Local-energy lower bounds in the ¹Pᵉ sector of charges −1, −1, +3/2 with masses 1, 1, 1

Particles 1, 2 and 3 have charges −1, −1, +3/2 and masses 1, 1, 1, and move in continuous space. The first two are identical, with spin ½. With ħ = 1,
H = p₁²/2 + p₂²/2 + p₃²/2 − 1.5/r₁ − 1.5/r₂ + 1/r₁₂,
where r₁ and r₂ are measured from particle 3 and p₃ = −p₁ − p₂.
The ¹Pᵉ sector has L = 1, even parity and symmetry in the positions of 1 and 2. It has no s orbitals, so its continuum starts at E∞ = −0.140625, the 2p energy of the pair (1, 3), whose reduced mass is 0.5. Bound the bottom E₁ of its spectrum from below without knowing any higher level, with gaps relative to the binding energy B = E∞ − E₁.

Bounds and the final range are rounded outwards (lower ends down, upper ends up). Gaps come from the printed numbers.

Barta's inequality. Every function of the sector with L_z = 1 is A times a function of r₁, r₂, r₁₂, with wⱼ = xⱼ + iyⱼ and A = w₁z₂ − z₁w₂. Exchange symmetry forces a node on r₁ = r₂. Take φ = N exp(−S) with N = A(r₂² − r₁²), which needn't be normalizable. Writing ψ = φf gives ⟨H⟩ = ∫ |φ|² Σᵢ|∇ᵢf|²/(2mᵢ) + ⟨Hφ/φ⟩, so E₁ is at least the infimum of the local energy Hφ/φ = V + Σᵢ(ΔᵢS − |∇ᵢS|² + 2∇ᵢS·∇ᵢN/N)/(2mᵢ), as the kinetic energy annihilates N. The poles of the potential V cancel if S's slope in each distance is exactly that pair's reduced mass times its attraction, divided by 1 plus the order of N's zero where that pair meets, here 0.5 × 1.5/2 and −0.5 × 1/3. That gives S₀ = 0.375r₁ + 0.375r₂ − (1/6)r₁₂ and, with θᵢ the angle at particle i,
Hφ/φ = −89/288 + 0.0625 cos θ₁ + 0.0625 cos θ₂ − 0.140625 cos θ₃ + (1.5 + 0.75 cos θ₃)/(r₁ + r₂),
whose last term is positive and vanishes far out. The rest is least on a straight line, since a stationary triangle would need all three cosines' coefficients to share a strict sign. With particle 1, 2 or 3 in the middle it is −259/576, −259/576 or −25/576, so E₁ ≥ −259/576. Dropping the repulsion and p₃² gives −0.40625, which is better. From above, 142 Hylleraas terms give E₁ ≤ −0.1535466, which sets the scale B ≈ 0.01292.

Cubic corrections. Take S = S₀ + P/(ℓ² + r₁² + r₂²) with ℓ = 20, where the cubic P leaves those slopes unchanged wherever two particles meet. Hφ/φ is concave in P, so the best P solves a convex problem. Its terms were dropped one at a time, always the one least missed on a sample of triangles. The table admits them in the reverse order, and gives the best bound so far:
term added | E₁ ≥ | gap/B
(r₁³ + r₂³) | −0.334 | 14
(r₁ + r₂)(r₁r₂ − r₁₂²) | −0.2503 | 7.5
[r₁r₂(r₁ + r₂ − r₁₂) + r₁₂(r₁² + r₂²)/2] | −0.2418 | 6.8
r₁₂³ | −0.2139 | 4.7
r₁₂² | −0.192 | 3.0
(r₁² + r₂²) | −0.1917 | 3.0
With all the terms, ℓ = 8 gives −0.2031, ℓ = 40 gives −0.2105 and ℓ = 100 gives −0.2485.

Certificates. Clearing denominators turns Hφ/φ − E into a polynomial of degree 12, and its Bernstein coefficients are checked to be nonnegative on boxes of size and shape that cover all triangles, however large. With P's coefficients rounded, which can cost a little,
P = −0.37(r₁³ + r₂³) proves E₁ ≥ −0.334;
P = −0.21(r₁³ + r₂³) − 0.12(r₁ + r₂)(r₁r₂ − r₁₂²) proves E₁ ≥ −0.255;
P = 1.26r₁₂² − 0.286(r₁³ + r₂³) − 0.116r₁₂³ − 0.212(r₁ + r₂)(r₁r₂ − r₁₂²) + 0.191[r₁r₂(r₁ + r₂ − r₁₂) + r₁₂(r₁² + r₂²)/2] proves E₁ ≥ −0.1922. On a few triangles, the local energy of S₀ compares as follows with that for the last P, whose three parts use the unrounded slopes:
r₁, r₂, r₁₂ | Hφ/φ for S₀ | S's three slopes | V | terms linear in S | quadratic term | Hφ/φ
7, 14, 7 | −0.343 | 0.321, 0.181, −0.0619 | −0.178571 | 0.221115 | −0.205993 | −0.163449
7, 14, 21 | −0.008 | 0.378, 0.253, −0.0254 | −0.274 | 0.236 | −0.096 | −0.134
7, 35, 28 | −0.396 | 0.363, 0.0555, 0.0551 | −0.22143 | 0.23956 | −0.14141 | −0.12328
14, 21, 28 | −0.139 | 0.297, 0.162, 0.0435 | −0.143 | 0.078 | −0.119 | −0.184
28, 35, 7 | −0.414 | 0.253, 0.154, −0.0869 | 0.0464 | −0.0109 | −0.1427 | −0.1072
42, 56, 70 | −0.206 | 0.239, 0.100, 0.0972 | −0.0482 | 0.0148 | −0.0984 | −0.1318

What holds the cubic bound down at ℓ = 20. The dual optimum (uncertified) is a distribution over the triangles where Hφ/φ is least, here with r₁ ≤ r₂. Each row merges nearby triangles and shows the heaviest:
weight | r₁, r₂, r₁₂
45% | 17.3, 47.1, 59.8
29% | infinitely large, as ≈ 0 : 1.00 : 1.00 (flat)
16% | 6.77, 7.47, 0.70 (flat)
10% | ≈ 0, 15.7, 15.7 (flat)
< 1% | all others

Higher degrees. Take S = S₀ + P/(ℓ² + r₁² + r₂²)ⁿ, with P of degree 2n + 1 and ℓ from a coarse scan:
n | coefficients | ℓ | E₁ ≥ | gap/B | seconds
1 | 6 | 20 | −0.1917 | 3.0 | 0.4
2 | 23 | 30 | −0.15591 | 0.18 | 1
3 | 55 | 20 | −0.153855 | 0.024 | 7
4 | 106 | 20 | −0.1535808 | 0.0026 | 50
So −0.1535808 ≤ E₁ ≤ −0.1535466. The binding energy lies between 0.0129216 and 0.0129558.